Making a bootstrap see the offset charge of a Cooper-pair box with Josephson energy −3 cos φ

An island has H = 4(n − g)² + V in units of e²/2C, with V = −3 cos φ and offset charge g = 0.5. The phase has period 2π, and n = −i d/dφ counts Cooper pairs, with no cut-off. Bound the ground energy E₀.

Bounds, including those on the charging energy, ε and the shift, are rounded outwards (lower ones down, upper ones up). Gaps and percentages come from the printed numbers.

The charging energy is 4n² − 4n + 1. With u = exp(iφ), n − g has the same commutators as n, so squares alone can't prove more than the ground energy at g = 0. But charges are integers, which makes P = n(n − 1) nonnegative.

Subtracting
  1.8n(n − 1)
leaves the charging energy 2.2n² − 2.2n + 1, which is at least 0.45 for all real n. Its offset can only raise the energy, so E₀ ≥ 0.45 + min ε, where ε is the local energy of any exp F under 2.2n² + V. Take
  F = 0.7 cos φ
  ∂F = −0.7 sin φ
  ε = −0.539 − 1.46 cos φ + 0.539 cos 2φ
A sum of squares proves ε ≥ −1.58, so E₀ ≥ −1.13. With more harmonics,
  F = 0.89 cos φ − 0.04 cos 2φ
  ε = −0.87835 − 0.88536 cos φ + 0.51931 cos 2φ − 0.15664 cos 3φ + 0.00704 cos 4φ
Now ε ≥ −1.45, so E₀ ≥ −1. On the charge states −1, 0, 1, 2,
  H = [9, −1.5, 0, 0; −1.5, 1, −1.5, 0; 0, −1.5, 1, −1.5; 0, 0, −1.5, 9],
and the vector (0.15, 1, 1, 0.15) gives E₀ ≤ −0.7310.

Level L imposes ⟨O†O⟩ ≥ 0 on products of up to L of V's exponentials, or up to L − 1 and one charge, and ⟨O†PO⟩ ≥ 0 on products of up to L − 1. The duals are checked exactly. The gap is the distance to the best upper bound, relative to the shift E₀(g) − E₀(0) ≈ 0.204.

L | free moments | lower bound without P | with P | gap | seconds
1 | 5 | −1.24 | −1.13 | 1.9 | 0.01
2 | 11 | −0.965 | −0.7418 | 0.042 | 0.02
3 | 17 | −0.9395 | −0.73344 | 8.6×10⁻⁴ | 0.02
4 | 23 | −0.93701 | −0.7332678 | 1.3×10⁻⁵ | 0.04
5 | 29 | −0.936831 | −0.73326519 | 2.0×10⁻⁷ | 0.06

A trial state with |n| ≤ 30 gives E₀ ≤ −0.73326515. At g = 0, the last bound without P and a similar trial state put E₀(0) in [−0.936831, −0.93681849], so the shift lies in [0.2035533, 0.2035659]. At level 2 the heaviest term with P is about 2.3 O†PO, with O ≈ 1 − 0.2u − 0.2u⁻¹, rounded to tenths and without any smaller terms.

kept at level 3 (selected cases) | lower bound | part of the full gain
no P | −0.9395 | 0%
only ⟨P⟩ ≥ 0 | −0.8884 | 24.8%
⟨O†PO⟩ with up to one exponential | −0.7418 | 96.0%
everything | −0.7335 | 100%

The last optimum without P has ⟨n⟩ = g and ⟨n(n − 1)⟩ = −0.082, which no integer charge allows.

As the offset varies:

g | E₀, from level 3 and a trial state
0.1 | [−0.9235, −0.9197]
0.2 | [−0.8766, −0.8731]
0.3 | [−0.8120, −0.8107]
0.4 | [−0.75599, −0.75562]